Stacking of close-packed layers, with J₁, J₂, J₄ and K

An infinite stack of close-packed layers has each layer in position A, B or C, unlike the one below. Let σᵢ = +1 if the step to layer i is A→B, B→C or C→A, and −1 otherwise. The energy is the sum over i of w = −J₁σᵢ₋₁σᵢ − J₂σᵢ₋₂σᵢ − J₄σᵢ₋₄σᵢ − Kσᵢ₋₅σᵢ₋₃σᵢ₋₂σᵢ. Bound the least energy per layer, E₀, over all sequences, for (J₁, J₂, J₄, K) = (−1, −1, −1, −2), (−1, −3, −4, −3) and (−2, −4, −2, −1).

Call a layer h if its two neighbours have the same position, and c otherwise. Then σ changes sign exactly at the h layers, so the letters fix every term. A sequence is a walk v → v′ on 16 states, the last four symbols, and w(x) is the cost of appending x. For any function u, u(v′) − u(v) telescopes, so E₀ ≥ min [w + u(v′) − u(v)] over all steps. Any cycle's mean cost is an upper bound, and the best u reaches the minimum mean cycle.

For (−1, −1, −1, −2), no step is cheaper than appending h to cccc, so E₀ ≥ −1 − 1 − 1 − 2 = −5. Howard's policy iteration chooses one step p from each state, at first the cheapest. It keeps the best cycle, reroutes the states that miss it, and solves u(v) = w − (cycle mean) + u(v′) along p. The next round takes the steps of least w + u(v′). The table gives each round's p, after rerouting, and its u.

v | w(c) | w(h) | p₁ | u₁ | p₂ | u₂ | p₃ | u₃
cccc | 5 | −5 | h | −30/11 | h | 0 | h | 0
ccch | −3 | 3 | c | 0 | c | 8/3 | c | 8/3
cchc | 3 | −3 | h | 8/11 | h | 10/3 | h | 10/3
cchh | −1 | 1 | c | 84/11 | h | 26/3 | h | 26/3
chcc | −1 | 1 | c | 28/11 | c | 14/3 | c | 14/3
chch | 3 | −3 | h | 16/11 | h | 4 | h | 4
chhc | 1 | −1 | h | 70/11 | h | 26/3 | h | 26/3
chhh | 1 | −1 | h | 32/11 | h | 16/3 | h | 16/3
hccc | 1 | −1 | h | 14/11 | c | 10/3 | c | 10/3
hcch | 1 | −1 | h | 98/11 | c | 20/3 | c | 20/3
hchc | −1 | 1 | c | 42/11 | c | 6 | c | 6
hchh | 3 | −3 | h | 24/11 | h | 14/3 | h | 14/3
hhcc | 3 | −3 | h | 90/11 | c | 26/3 | h | 6
hhch | −1 | 1 | c | 56/11 | c | 22/3 | c | 22/3
hhhc | 5 | −5 | h | 26/11 | h | 14/3 | h | 14/3
hhhh | −3 | 3 | c | 18/11 | c | 4 | c | 4

Gaps are relative to the full range of the energy per layer, from the minimum to the maximum mean cycle, 22/3.
Round 1: repeating (chhhhchccch) = 33R gives E₀ ≤ −25/11. The worst step, hcch → cchc, gives E₀ ≥ 1 + 8/11 − 98/11 = −79/11, a gap of 67%.
Round 2: repeating (hchhhhchcccc) = 36R gives E₀ ≤ −7/3. The worst step, hhcc → hcch, gives E₀ ≥ −3 + 20/3 − 26/3 = −5, a gap of 36%.
Round 3: repeating (hchhhhchcccc) = 36R gives E₀ ≤ −7/3. Take u = u₃. Then no excess Δ = w + u(v′) − u(v) + 7/3 is negative:

v | u | Δ(c) | Δ(h)
cccc | 0 | 22/3 | 0
ccch | 8/3 | 0 | 34/3
cchc | 10/3 | 20/3 | 0
cchh | 26/3 | 4/3 | 0
chcc | 14/3 | 0 | 16/3
chch | 4 | 22/3 | 0
chhc | 26/3 | 2/3 | 0
chhh | 16/3 | 8/3 | 0
hccc | 10/3 | 0 | 2/3
hcch | 20/3 | 0 | 10/3
hchc | 6 | 0 | 4/3
hchh | 14/3 | 28/3 | 0
hhcc | 6 | 8/3 | 0
hhch | 22/3 | 0 | 2/3
hhhc | 14/3 | 26/3 | 0
hhhh | 4 | 0 | 16/3

Δ vanishes along hhch → hchc → chcc → hccc → cccc → ccch → cchc → chch → hchh → chhh → hhhh → hhhc → hhch, which repeats (cccchchhhhch), the polytype 36R with layers ABCABCBABABACABCABACACACBCABCACBCBCB, so E₀ = (J₄ + 3K)/3 = −7/3. No other cycle ties. A cheapest fault, …(cccchchhhhch) hhhch (cccchchhhhch)…, pays 2/3 on hhch → hchh. Now vary J₂ alone. As E₀ is concave, certificates at the crossings and limits (not shown) prove the whole table.

a ground state | E₀ | range
(ch) = 4H | 3 + J₂ | J₂ ≤ −13/2
(chchhh) = 6H | (J₂ − 4)/3 | −13/2 ≤ J₂ ≤ −7/2
(ccchchhhhch) = 33R | (J₂ − 24)/11 | −7/2 ≤ J₂ ≤ −5/3
(cccchchhhhch) = 36R | −7/3 | −5/3 ≤ J₂ ≤ −1/3
(chhhh) = 15R | (−12 − J₂)/5 | −1/3 ≤ J₂ ≤ 11/2
(h) = 2H | 2 − J₂ | J₂ ≥ 11/2

For (−1, −3, −4, −3), no step is cheaper than appending h to cccc, so E₀ ≥ −1 − 3 − 4 − 3 = −11.

v | w(c) | w(h) | p₁ | u₁ | p₂ | u₂
cccc | 11 | −11 | h | −31/5 | h | −31/5
ccch | −9 | 9 | c | 0 | c | 0
cchc | 3 | −3 | h | 21/5 | h | 21/5
cchh | −1 | 1 | c | 54/5 | h | 43/5
chcc | −3 | 3 | c | 8/5 | c | 8/5
chch | 5 | −5 | h | 12/5 | h | 12/5
chhc | 5 | −5 | h | 7 | h | 7
chhh | −3 | 3 | c | 14/5 | c | 14/5
hccc | 5 | −5 | h | −1/5 | h | −1/5
hcch | −3 | 3 | c | 6 | c | 6
hchc | −3 | 3 | c | 17/5 | c | 17/5
hchh | 5 | −5 | h | 13/5 | h | 13/5
hhcc | 3 | −3 | h | 39/5 | c | 38/5
hhch | −1 | 1 | c | 36/5 | c | 36/5
hhhc | 11 | −11 | h | 1 | h | 1
hhhh | −9 | 9 | c | −16/5 | c | −16/5

Gaps are relative to the full range, 79/5.
Round 1: repeating (chhhchccch) = 20H gives E₀ ≤ −24/5. The worst step, cchh → chhh, gives E₀ ≥ 1 + 14/5 − 54/5 = −7, a gap of 14%.
Round 2: repeating (chhhchccch) = 20H gives E₀ ≤ −24/5. Take u = u₂. Then no excess Δ = w + u(v′) − u(v) + 24/5 is negative:

v | u | Δ(c) | Δ(h)
cccc | −31/5 | 79/5 | 0
ccch | 0 | 0 | 112/5
cchc | 21/5 | 26/5 | 0
cchh | 43/5 | 11/5 | 0
chcc | 8/5 | 0 | 61/5
chch | 12/5 | 54/5 | 0
chhc | 7 | 52/5 | 0
chhh | 14/5 | 0 | 9/5
hccc | −1/5 | 19/5 | 0
hcch | 6 | 0 | 52/5
hchc | 17/5 | 0 | 34/5
hchh | 13/5 | 71/5 | 0
hhcc | 38/5 | 0 | 1/5
hhch | 36/5 | 0 | 6/5
hhhc | 1 | 112/5 | 0
hhhh | −16/5 | 0 | 69/5

Δ vanishes along hhch → hchc → chcc → hccc → ccch → cchc → chch → hchh → chhh → hhhc → hhch, which repeats (ccchchhhch), the polytype 20H with layers ABCABACACABACBABCBCB, so E₀ = (J₂ + 3J₄ + 3K)/5 = −24/5. No other cycle ties. A cheapest fault, …(ccchchhhch) hhch (ccchchhhch)…, pays 6/5 on hhch → hchh. Now vary K alone.

a ground state | E₀ | range
(cccchchhhhch) = 36R | (3K − 4)/3 | K ≤ −14/3
(ccchchhhhch) = 33R | (9K − 24)/11 | −14/3 ≤ K ≤ −15/4
(ccchchhhch) = 20H | (3K − 15)/5 | −15/4 ≤ K ≤ −5/2
(chhh) = 8H | −9/2 | −5/2 ≤ K ≤ 11/6
(chh) = 9R | (−8 − 3K)/3 | K ≥ 11/6

For (−2, −4, −2, −1), no step is cheaper than appending h to cccc, so E₀ ≥ −2 − 4 − 2 − 1 = −9.

v | w(c) | w(h) | p₁ | u₁
cccc | 9 | −9 | h | −10
ccch | −5 | 5 | c | −4
cchc | 5 | −5 | h | −2
cchh | −1 | 1 | c | 0
chcc | 3 | −3 | h | −2
chch | 1 | −1 | h | 0
chhc | 7 | −7 | h | −2
chhh | −3 | 3 | c | −4
hccc | 7 | −7 | h | −8
hcch | −3 | 3 | c | −2
hchc | 3 | −3 | h | 0
hchh | 1 | −1 | h | −2
hhcc | 5 | −5 | h | −4
hhch | −1 | 1 | c | 2
hhhc | 9 | −9 | h | −4
hhhh | −5 | 5 | c | −6

Round 1: repeating (hhchch) = 6H gives E₀ ≤ −3. Take u = u₁. Then no excess Δ = w + u(v′) − u(v) + 3 is negative:

v | u | Δ(c) | Δ(h)
cccc | −10 | 12 | 0
ccch | −4 | 0 | 12
cchc | −2 | 8 | 0
cchh | 0 | 0 | 0
chcc | −2 | 0 | 0
chch | 0 | 4 | 0
chhc | −2 | 8 | 0
chhh | −4 | 0 | 4
hccc | −8 | 8 | 0
hcch | −2 | 0 | 8
hchc | 0 | 4 | 0
hchh | −2 | 4 | 0
hhcc | −4 | 4 | 0
hhch | 2 | 0 | 0
hhhc | −4 | 12 | 0
hhhh | −6 | 0 | 8

Δ vanishes along chhh → hhhc → hhch → hchh → chhh, which repeats (chhh), the polytype 8H with layers ABCBCBAB, so E₀ = (J₁ + 2J₄)/2 = −3. Other cycles, such as (chchhh) = 6H, have no excess either. In all, 7 steps on 6 states lie on such cycles. The largest eigenvalue of their adjacency matrix is the root 1.1510 of x⁶ − x² − 1, whose logarithm, 0.141, is the residual entropy per layer. Now vary J₂ alone.

a ground state | E₀ | range
(ch) = 4H | 3 + J₂ | J₂ ≤ −7
(chchhh) = 6H | (J₂ − 5)/3 | −7 ≤ J₂ ≤ −4
(chhh) = 8H | −3 | −4 ≤ J₂ ≤ 0
(chhhh) = 15R | (−15 − J₂)/5 | 0 ≤ J₂ ≤ 5
(h) = 2H | 1 − J₂ | J₂ ≥ 5